From DQG towards DQG+T1+T2, one inequality at a time: triplet o-xylylene (C₈H₈), (6e, 6o)

The model geometry, chosen for the triplet, is planar C2v, with these bond lengths in Å: C1–C2, C7–C8 1.39; C2–C3, C6–C7 1.40; C2–C7 1.45; C3–C4, C5–C6 1.40; C4–C5 1.38; C1–H1, C8–H7 1.08; C1–H2, C8–H8 1.07; C3–H3, C6–H6 1.08; C4–H4, C5–H5 1.08. Angles: C3–C2–C1 120°, C7–C2–C1 123°, H1–C1–C2 120°, H2–C1–C2 123°, H3–C3–C2 118°, H4–C4–C3 120°. Dihedral: C3–C2–C1–H1 0°. H is the Coulomb Hamiltonian of 6 electrons in the 6 natural orbitals of a ³B₂ CASSCF/6-31G solution, with 25 inner orbitals (12 a₁, 1 a₂, 1 b₁, 11 b₂) kept full. This finite model is defined by its integrals in double precision, and its lower bounds say nothing about the continuum.

Orbitals (C2v labels; main atomic weights):
1 (a₁): σ(C4–C5); C4/C5 2p 76%, C4/C5 2s 20%
2 (b₁): π(C4–C5); C4/C5 2p 84%, C3/C6 2p 8%
3 (a₂): nonbonding π; C1/C8 2p 80%, C3/C6 2p 11%
4 (b₁): nonbonding π; C1/C8 2p 80%, C3/C6 2p 10%
5 (a₂): π*(C4–C5); C4/C5 2p 82%
6 (b₂): σ*(C4–C5); C4/C5 2p 57%, C4/C5 2s 41%

The determinant Φ with occupations |221100⟩ and unpaired spins up lies at −307.4057 hartree. E is H's lowest triplet eigenvalue, in millihartree (mEh) from there, and −E will be called the correlation energy. Starting from the DQG lower bound, how much does each short violated inequality of type T1 or T2 buy?

Energy bounds are rounded outwards (lower ones down, upper ones up). The gaps and percentages that follow come from the printed numbers.

⟨H⟩ is linear in the one- and two-electron density matrices (the moments), so its minimum under conditions that every state obeys is a lower bound, here certified in interval arithmetic. The minimizing moments are called the optimum. With annihilators a, occupations n = a†a and their total N, ⟨B†B⟩ ≥ 0 for any linear combination B of monomials aa (D), a†a† (Q) or a†a (G). For aaa (T1) or a†aa (T2), the three-electron terms cancel in ⟨B†B + BB†⟩ ≥ 0. With S_z = S = 1, the sum rules are ⟨X(N↑ − 4)⟩ = ⟨X(N↓ − 2)⟩ = ⟨XS₊⟩ = 0 for X = 1 or a†a.

Full CI (51 ³B₂ functions) gives a state Ψ with the leading weights |221100⟩ 0.965, |201120⟩ 0.013, |111111⟩ 0.0083, |021102⟩ 0.0040, |212010⟩ 0.0029, |202110⟩ 0.0019 and occupations 1.982, 1.954, 1.004, 0.997, 0.045, 0.018. Ψ proves E ≤ −44.9310 and is numerically exact, so a lower bound's gap to that is its own slack. DQG gives E ≥ −46.195, a gap of 2.8% of the correlation energy, and DQG+T1+T2 gives E ≥ −44.9716 (0.090%, in 0.9 s). Each step below finds a few monomials that expose a violation in the last optimum, imposes the condition on all their combinations (a small block of its matrix), and minimizes again. Progress is given as a share of the way from DQG to DQG+T1+T2. Moments are uncertified, and those of the DQG optimum include the occupations 1.981, 1.951, 1.004, 0.996, 0.049, 0.019.

Step 1. The optimum violates T2 on orbitals 1 [σ(C4–C5)], 2 [π(C4–C5)], 5 [π*(C4–C5)] and 6 [σ*(C4–C5)]. Take B₁ = a†₅↓a₆↑a₂↑ and B₂ = a†₆↓a₆↑a₁↑ (braces are anticommutators).
rounded mean of | Ψ | DQG
{B₁†, B₁} = n₂↑(1−n₅↓)n₆↑ + (1−n₂↑)n₅↓(1−n₆↑) = n₅↓ − n₂↑n₅↓ + n₂↑n₆↑ − n₅↓n₆↑ | 0.0178 | 0.0184
{B₂†, B₂} = n₁↑n₆↑(1−n₆↓) + (1−n₁↑)(1−n₆↑)n₆↓ | 0.0008 | 0.0002
{B₁†, B₂} = −[n₆↑ + (1−n₆↑)]a†₂↑a†₆↓a₅↓a₁↑ = −a†₂↑a†₆↓a₅↓a₁↑ | 0.0034 | 0.0042
In the last column the cross term's size exceeds the Cauchy–Schwarz limit √(0.0184×0.0002) = 0.0019. For B = B₁ − 3B₂, ⟨B†B + BB†⟩ = 0.0184 + 9×0.0002 − 6×0.0042 = −0.0050, against 0.0046 in Ψ. Then E ≥ −46.165, up by 0.030, and 2.5% of the way.

Step 2. The optimum violates T1 on orbitals 1 [σ(C4–C5)], 2 [π(C4–C5)], 5 [π*(C4–C5)] and 6 [σ*(C4–C5)]. Take B₁ = a₆↑a₅↑a₂↓ and B₂ = a₆↓a₆↑a₁↑.
rounded mean of | Ψ | after step 1
{B₁†, B₁} = n₂↓n₅↑n₆↑ + (1−n₂↓)(1−n₅↑)(1−n₆↑) = 1 − n₂↓ − n₅↑ − n₆↑ + n₂↓n₅↑ + n₂↓n₆↑ + n₅↑n₆↑ | 0.0024 | 0.0015
{B₂†, B₂} = n₁↑n₆↑n₆↓ + (1−n₁↑)(1−n₆↑)(1−n₆↓) | 0.0003 | 0.0000
{B₁†, B₂} = −[n₆↑ + (1−n₆↑)]a†₂↓a†₅↑a₆↓a₁↑ = −a†₂↓a†₅↑a₆↓a₁↑ | −0.0008 | −0.0013
In the last column B₂ has a mean square of about zero, which by Cauchy–Schwarz leaves no room for such a cross term. For B = B₁ + B₂, ⟨B†B + BB†⟩ = 0.0015 + 0.0000 − 2×0.0013 = −0.0011, against 0.0011 in Ψ. Then E ≥ −46.105, up by 0.060, and 7.4% of the way.

Step 3. The optimum violates T2 on orbitals 1 [σ(C4–C5)], 5 [π*(C4–C5)] and 6 [σ*(C4–C5)]. Take B₁ = a†₅↑a₆↓a₁↑ and B₂ = a†₅↓a₆↓a₁↓.
rounded mean of | Ψ | after step 2
{B₁†, B₁} = n₁↑(1−n₅↑)n₆↓ + (1−n₁↑)n₅↑(1−n₆↓) = n₅↑ − n₁↑n₅↑ + n₁↑n₆↓ − n₅↑n₆↓ | 0.0027 | 0.0016
{B₂†, B₂} = n₁↓(1−n₅↓)n₆↓ + (1−n₁↓)n₅↓(1−n₆↓) | 0.0011 | 0.0007
{B₁†, B₂} = −[n₆↓ + (1−n₆↓)]a†₁↑a†₅↓a₅↑a₁↓ = −a†₁↑a†₅↓a₅↑a₁↓ | −0.0013 | −0.0019
In the last column the cross term's size exceeds the Cauchy–Schwarz limit √(0.0016×0.0007) = 0.0011. For B = B₁ + B₂, ⟨B†B + BB†⟩ = 0.0016 + 0.0007 − 2×0.0019 = −0.0015, against 0.0012 in Ψ. Then E ≥ −46.047, up by 0.058, and 12% of the way.

Step 4. The optimum violates T1 on orbitals 1 [σ(C4–C5)], 2 [π(C4–C5)], 5 [π*(C4–C5)] and 6 [σ*(C4–C5)]. Take B₁ = a₅↑a₂↓a₁↑ and B₂ = a₆↑a₁↓a₁↑.
rounded mean of | Ψ | after step 3
{B₁†, B₁} = n₁↑n₂↓n₅↑ + (1−n₁↑)(1−n₂↓)(1−n₅↑) = 1 − n₁↑ − n₂↓ − n₅↑ + n₁↑n₂↓ + n₁↑n₅↑ + n₂↓n₅↑ | 0.0060 | 0.0064
{B₂†, B₂} = n₁↑n₁↓n₆↑ + (1−n₁↑)(1−n₁↓)(1−n₆↑) | 0.0003 | −0.0001
{B₁†, B₂} = [n₁↑ + (1−n₁↑)]a†₂↓a†₅↑a₆↑a₁↓ = a†₂↓a†₅↑a₆↑a₁↓ | −0.0013 | −0.0018
The last column's −0.0001 for B₂ is already impossible, and the cross term makes it worse. For B = B₁ + 3B₂, ⟨B†B + BB†⟩ = 0.0064 − 9×0.0001 − 6×0.0018 = −0.0053, against 0.0009 in Ψ. Then E ≥ −45.981, up by 0.066, and 17% of the way.

Step 5. The optimum violates T1 on orbitals 1 [σ(C4–C5)], 2 [π(C4–C5)] and 6 [σ*(C4–C5)]. Take B₁ = a₆↓a₂↑a₁↑ and B₂ = a₆↑a₂↓a₁↑.
rounded mean of | Ψ | after step 4
{B₁†, B₁} = n₁↑n₂↑n₆↓ + (1−n₁↑)(1−n₂↑)(1−n₆↓) = 1 − n₁↑ − n₂↑ − n₆↓ + n₁↑n₂↑ + n₁↑n₆↓ + n₂↑n₆↓ | 0.0026 | 0.0023
{B₂†, B₂} = n₁↑n₂↓n₆↑ + (1−n₁↑)(1−n₂↓)(1−n₆↑) | 0.0008 | 0.0001
{B₁†, B₂} = [n₁↑ + (1−n₁↑)]a†₂↑a†₆↓a₆↑a₂↓ = a†₂↑a†₆↓a₆↑a₂↓ | 0.0013 | 0.0016
In the last column the cross term's size exceeds the Cauchy–Schwarz limit √(0.0023×0.0001) = 0.0005. For B = B₁ − 2B₂, ⟨B†B + BB†⟩ = 0.0023 + 4×0.0001 − 4×0.0016 = −0.0037, against 0.0006 in Ψ. Then E ≥ −45.940, up by 0.041, and 21% of the way.

Step 6. The optimum violates T2 on orbitals 1 [σ(C4–C5)], 2 [π(C4–C5)] and 6 [σ*(C4–C5)]. Take B₁ = a†₂↑a₂↓a₁↓ and B₂ = a†₆↑a₆↓a₁↓.
rounded mean of | Ψ | after step 5
{B₁†, B₁} = n₁↓(1−n₂↑)n₂↓ + (1−n₁↓)n₂↑(1−n₂↓) = n₂↑ − n₁↓n₂↑ + n₁↓n₂↓ − n₂↑n₂↓ | 0.0023 | 0.0022
{B₂†, B₂} = n₁↓(1−n₆↑)n₆↓ + (1−n₁↓)n₆↑(1−n₆↓) | 0.0008 | 0.0004
{B₁†, B₂} = [n₁↓ + (1−n₁↓)]a†₂↓a†₆↑a₆↓a₂↑ = a†₂↓a†₆↑a₆↓a₂↑ | 0.0013 | 0.0015
In the last column the cross term's size exceeds the Cauchy–Schwarz limit √(0.0022×0.0004) = 0.0009. For B = B₁ − 2B₂, ⟨B†B + BB†⟩ = 0.0022 + 4×0.0004 − 4×0.0015 = −0.0022, against 0.0003 in Ψ. Then E ≥ −45.911, up by 0.029, and 23% of the way.

Step 7. The optimum violates T1 on orbitals 1 [σ(C4–C5)], 5 [π*(C4–C5)] and 6 [σ*(C4–C5)]. Take B₁ = a₆↑a₅↓a₁↓ and B₂ = a₆↓a₅↓a₁↑.
rounded mean of | Ψ | after step 6
{B₁†, B₁} = n₁↓n₅↓n₆↑ + (1−n₁↓)(1−n₅↓)(1−n₆↑) = 1 − n₁↓ − n₅↓ − n₆↑ + n₁↓n₅↓ + n₁↓n₆↑ + n₅↓n₆↑ | 0.00577 | 0.00611
{B₂†, B₂} = n₁↑n₅↓n₆↓ + (1−n₁↑)(1−n₅↓)(1−n₆↓) | 0.00254 | 0.00195
{B₁†, B₂} = [n₅↓ + (1−n₅↓)]a†₁↓a†₆↑a₆↓a₁↑ = a†₁↓a†₆↑a₆↓a₁↑ | −0.00375 | −0.00384
In the last column the cross term's size exceeds the Cauchy–Schwarz limit √(0.00611×0.00195) = 0.00345. For B = B₁ + 2B₂, ⟨B†B + BB†⟩ = 0.00611 + 4×0.00195 − 4×0.00384 = −0.00145, against 0.00093 in Ψ. Then E ≥ −45.896, up by 0.015, and 24% of the way.

Step 8. The optimum violates T1 on orbitals 1 [σ(C4–C5)], 2 [π(C4–C5)], 5 [π*(C4–C5)] and 6 [σ*(C4–C5)]. Take B₁ = a₅↓a₁↓a₁↑ and B₂ = a₆↓a₂↑a₁↓.
rounded mean of | Ψ | after step 7
{B₁†, B₁} = n₁↑n₁↓n₅↓ + (1−n₁↑)(1−n₁↓)(1−n₅↓) = 1 − n₁↑ − n₁↓ − n₅↓ + n₁↑n₁↓ + n₁↑n₅↓ + n₁↓n₅↓ | 0.01886 | 0.01922
{B₂†, B₂} = n₁↓n₂↑n₆↓ + (1−n₁↓)(1−n₂↑)(1−n₆↓) | 0.00077 | 0.00045
{B₁†, B₂} = −[n₁↓ + (1−n₁↓)]a†₁↑a†₅↓a₆↓a₂↑ = −a†₁↑a†₅↓a₆↓a₂↑ | 0.00343 | 0.00389
In the last column the cross term's size exceeds the Cauchy–Schwarz limit √(0.01922×0.00045) = 0.00294. For B = B₁ − 4B₂, ⟨B†B + BB†⟩ = 0.01922 + 16×0.00045 − 8×0.00389 = −0.00470, against 0.00374 in Ψ. Then E ≥ −45.888, up by 0.008, and 25% of the way.

Some later steps, taken in the same way:
step | type | the block's lowest eigenvalue | E ≥ | of the way | gap over −E
10 | T2 | −0.00033 | −45.835 | 29% | 2.0%
15 | T1 | −0.00025 | −45.790 | 33% | 1.9%
20 | T2 | −0.00014 | −45.732 | 38% | 1.8%
30 | T1 | −0.00028 | −45.664 | 43% | 1.6%
40 | T1 | −0.00017 | −45.632 | 46% | 1.6%

At step 10, withdrawing the block of step 1, 2, 3, 4, 5, 6, 7 or 8 would cost under 0.001, 0.117, 0.020, 0.165, 0.033, 0.023, 0.005 or 0.057 mEh. After step 40, the whole matrices still have an eigenvalue of −0.00049 in T1 and −0.00082 in T2.